A two-dimensional donor in a magnetic field and a parabolic dot: moment bounds

In effective atomic units H = ½(p + A)² + (9/32)r² − 1/r in the continuum plane, with A_φ = r and no spin. Enclose E, the lowest level that goes as e^(imφ) with m = −3.

Bounds are rounded outwards (lower ones down, upper ones up). Gaps and percentages come from the printed numbers.

The radial potential is 4.5/r² − 1/r − 3 + 0.78125r². Without the charge, the lowest radial function is g = r³ exp(−0.625r²), at 2. Write E = 2 − b. Then b > 0, and dropping the r² term gives b ≤ 247/49.

The true radial function ψ is positive, so μⱼ = ∫rʲgψ dr are moments of a positive measure. Testing the equation against rʲg gives (b + 1.25j)μⱼ₊₁ = μⱼ + ½j(j + 6)μⱼ₋₁. From μ₀ = 1,
  μ₁ = 1/b
  μ₂ = (μ₁ + (7/2)μ₀)/(b + 1.25) = (4 + 14b)/[b(5 + 4b)]
  μ₃ = (μ₂ + 8μ₁)/(b + 2.5) = (88 + 92b)/[b(5 + 4b)(5 + 2b)]
  μ₄ = (μ₃ + (27/2)μ₂)/(b + 3.75) = (1432 + 4580b + 1512b²)/[b(5 + 4b)(5 + 2b)(15 + 4b)]
  μ₅ = (μ₄ + 20μ₃)/(b + 5) = (27832 + 39220b + 8872b²)/[b(5 + 4b)(5 + 2b)(15 + 4b)(5 + b)]
  μ₆ = (μ₅ + (55/2)μ₄)/(b + 6.25) = (898928 + 2833400b + 1370888b² + 166320b³)/[b(5 + 4b)(5 + 2b)(15 + 4b)(5 + b)(25 + 4b)]

So every Hankel determinant of the moments is positive. Each is cleared of positive factors here, and solved within the interval left so far.
  μ₀μ₂ − μ₁²: −5 + 14b² > 0, so b ≥ 0.59761.
  μ₁μ₃ − μ₂²: 90 + 55b − 209b² − 98b³ > 0, so b ≤ 0.67985.
  3×3, from μ₀ to μ₄: 15250 − 14625b − 132700b² − 29300b³ + 224880b⁴ + 168304b⁵ + 31360b⁶ > 0, so b ≥ 0.62917.
  3×3, from μ₁ to μ₅: 3329000 + 9658750b + 3889825b² − 16759625b³ − 28778360b⁴ − 18108676b⁵ − 4871112b⁶ − 467264b⁷ > 0, so b ≤ 0.63219.

To illustrate, take b a little off the final result. At b = 0.62, μ₁ to μ₄ are 1.61290, 2.73417, 5.01199 and 9.59344, and the matrix from μ₀ has pivots 1.00, 0.133 and −0.61. At b = 0.64, μ₁ to μ₅ are 1.56250, 2.67857, 4.83394, 9.33819 and 18.7973, and the matrix from μ₁ has pivots 1.56, 0.242 and −0.72. So both are excluded.

Exact root isolation continues this, with abs(b) taken at the last upper bound:
last moment | degree in b | b ≥ | b ≤ | gap/abs(b) | seconds
μ₂ | 2 | 0.5 | 5.1 | 7.3 | <0.001
μ₃ | 3 | 0.597 | 0.680 | 0.13 | 0.001
μ₄ | 6 | 0.629 | 0.680 | 0.081 | 0.003
μ₅ | 7 | 0.6291 | 0.6322 | 0.0049 | 0.003
μ₆ | 12 | 0.6306 | 0.6322 | 0.0025 | 0.005
μ₇ | 14 | 0.63063 | 0.63078 | 2.4e-4 | 0.01
μ₈ | 20 | 0.630705 | 0.630772 | 1.1e-4 | 0.02
μ₉ | 22 | 0.6307058 | 0.6307131 | 1.2e-5 | 0.02
μ₁₀ | 30 | 0.6307098 | 0.6307131 | 5.2e-6 | 0.04
μ₁₁ | 33 | 0.63070984 | 0.63071025 | 6.5e-7 | 0.05
So 1.36928975 ≤ E ≤ 1.36929016. First-order theory gives b ≈ √1.25·Γ(7/2)/Γ(4) ≈ 0.6193, which understates the binding by 1.8%.